O(6) quantum rotors on the simple cubic lattice

Each site of the infinite simple cubic lattice has a unit vector n with 6 components, whose squared angular momentum L² has levels l(l + 4). A site has 6 neighbours.
H = ½ Σ L_i² − 2 Σ_⟨ij⟩ n_i·n_j.
Bound the ground-state energy per site, e.

Bounds are rounded outwards (lower ones down, upper ones up). Gaps come from the printed bounds.

Write the coupling as −6n·γn, where the matrix γ has 1/6 on bonds. Then −1 ≤ γ ≤ 1, and dropping L² gives e ≥ −6. Next give each bond the share |γ_ij| of its ends' kinetic energy. Its ground state is rotation invariant, and there it is |γ_ij| times the pendulum L² − 12 cos θ, with cos θ = n_i·n_j, which is tridiagonal on the zonal harmonics C_l, since cos θ C_l = ((l + 4)C_(l+1) + l C_(l−1))/(2l + 4). Its off-diagonal entries are negative, so putting any positive numbers in place of the C_l bounds it by the least ratio of a row's value to its C_l. Successive ratios C_l/C_(l−1) = 0.305, 0.21, 0.152, 0.115, 0.105, 1, 1, … give at least −3.66. The shares add up to ½ per site, so e ≥ −1.830.

Completing a square gives L_i² ≥ div F_i − F_i² for any tangent field F_i. For a matrix B = b(γ), let F_i be the part of (Bn)_i tangent to the sphere, and s = n_i·(Bn)_i. Then L_i² ≥ 5(B_ii − s) + s² − (Bn)_i², and s² − 5s ≥ −25/4. What is left of H is a quadratic form in unit vectors, which its extreme eigenvalue bounds, so
e ≥ (5/2) tr b − 25/8 − ½ max(b² + 12γ),
with the trace taken per site and the maximum over −1 ≤ γ ≤ 1. Closed walks give tr γ² = 6/6² = 1/6, tr γ⁴ = 90/6⁴ and tr γ⁶ = 1860/6⁶, while tr γ = tr γ³ = tr γ⁵ = 0.
b = 3.41 − 1.76γ has tr b = 3.41 and b² + 12γ = 11.6281 − 0.0032γ + 3.0976γ² ≤ 14.729, so e ≥ −1.965.
b = 3.55 − 1.85γ − 0.86γ² has tr b ≈ 3.40667 and b² + 12γ = 12.6025 − 1.135γ − 2.6835γ² + 3.182γ³ + 0.7396γ⁴ ≤ 12.706, so e ≥ −0.962.
b = 3.51 − 1.71γ − 0.76γ² − 0.47γ³ has tr b ≈ 3.38333 and b² + 12γ = 12.3201 − 0.0042γ − 2.4111γ² − 0.7002γ³ + 2.185γ⁴ + 0.7144γ⁵ + 0.2209γ⁶ ≤ 12.325, so e ≥ −0.830.
The spherical model's b = √(12 − 12γ) has tr b ≥ 3.3764 by Gauss quadrature, so e ≥ −0.684, which is the spin-wave energy less 25/8, but for rounding and the error of that quadrature.

From above, independent rotors with |ψ|² = exp(κ cos θ) have ⟨cos θ⟩ = m(κ) = I₃(κ)/I₂(κ) and energy (5/8)κm − 6m². At κ = 3.8, m = 0.5031 and e ≤ −0.323. Let |ψ|² be the distribution of the directions of Gaussian vectors, each component with covariance R = (12 + 0.36 − 12γ)^(−1/2), plus 0.034 in every entry. Their correlation ρ ≥ 0.20021 across bonds gives ⟨n_i·n_j⟩ = (75π/256)ρ ₂F₁(½, ½; 4; ρ²) ≥ 0.18473. The kinetic energy is ⅛ of the Fisher information under rotations, which forgetting the lengths can't raise. So it is at most (15/4)(R_ii (R⁻¹)_ii − 1) ≤ 0.70637, and e ≤ 0.70637 − 6 × 0.18473 ≤ −0.402.

The table collects the lower bounds, by the degree of b. Gaps to −0.402 are relative to the best trial state's |e|, 0.402.
method | e ≥ | gap | seconds
single bonds | −1.830 | 355% | –
degree 1 | −1.965 | 389% | 0.005
degree 2 | −0.962 | 139% | 0.008
degree 3 | −0.830 | 106% | 0.008
degree 5 | −0.723 | 80% | 0.02
degree 8 | −0.694 | 73% | 0.07
square root | −0.684 | 70% | 0.1
So −0.684 ≤ e ≤ −0.402. Second-order perturbation theory gives −(3 × 4)/30 ≈ −0.400, above a trial state. Spin waves give −6 + 5/2 × 3.377 ≈ 2.44, above a trial state.
The structure factor S(k) averages to n² = 1 over the zone. For k ≠ 0, reflection positivity caps each component's susceptibility at 1/ε, with ε = 12(1 − γ(k)), and its double commutator with H is 5/6. So S(k) ≤ ½√(30/ε), whose average is at most ½√30 × 0.322. The rest, at least 0.11, must sit at k = 0, which proves long-range order.

With N components, the coupling scaled as N(N − 1), and the better lower bound's gap relative to the size of the upper bound:
N | factor | e ≥ (bonds) | e ≥ (square root) | e ≤ | state | gap
2 | 1/15 | −0.131 | −0.090 | −0.030 | product | 200%
3 | 0.2 | −0.381 | −0.190 | −0.077 | product | 147%
5 | 2/3 | −1.233 | −0.487 | −0.256 | Gaussian | 90%
9 | 2.4 | −4.34 | −1.48 | −1.03 | Gaussian | 44%
16 | 8 | −14.32 | −4.50 | −3.69 | Gaussian | 22%
32 | 496/15 | −58.65 | −17.58 | −15.91 | Gaussian | 10%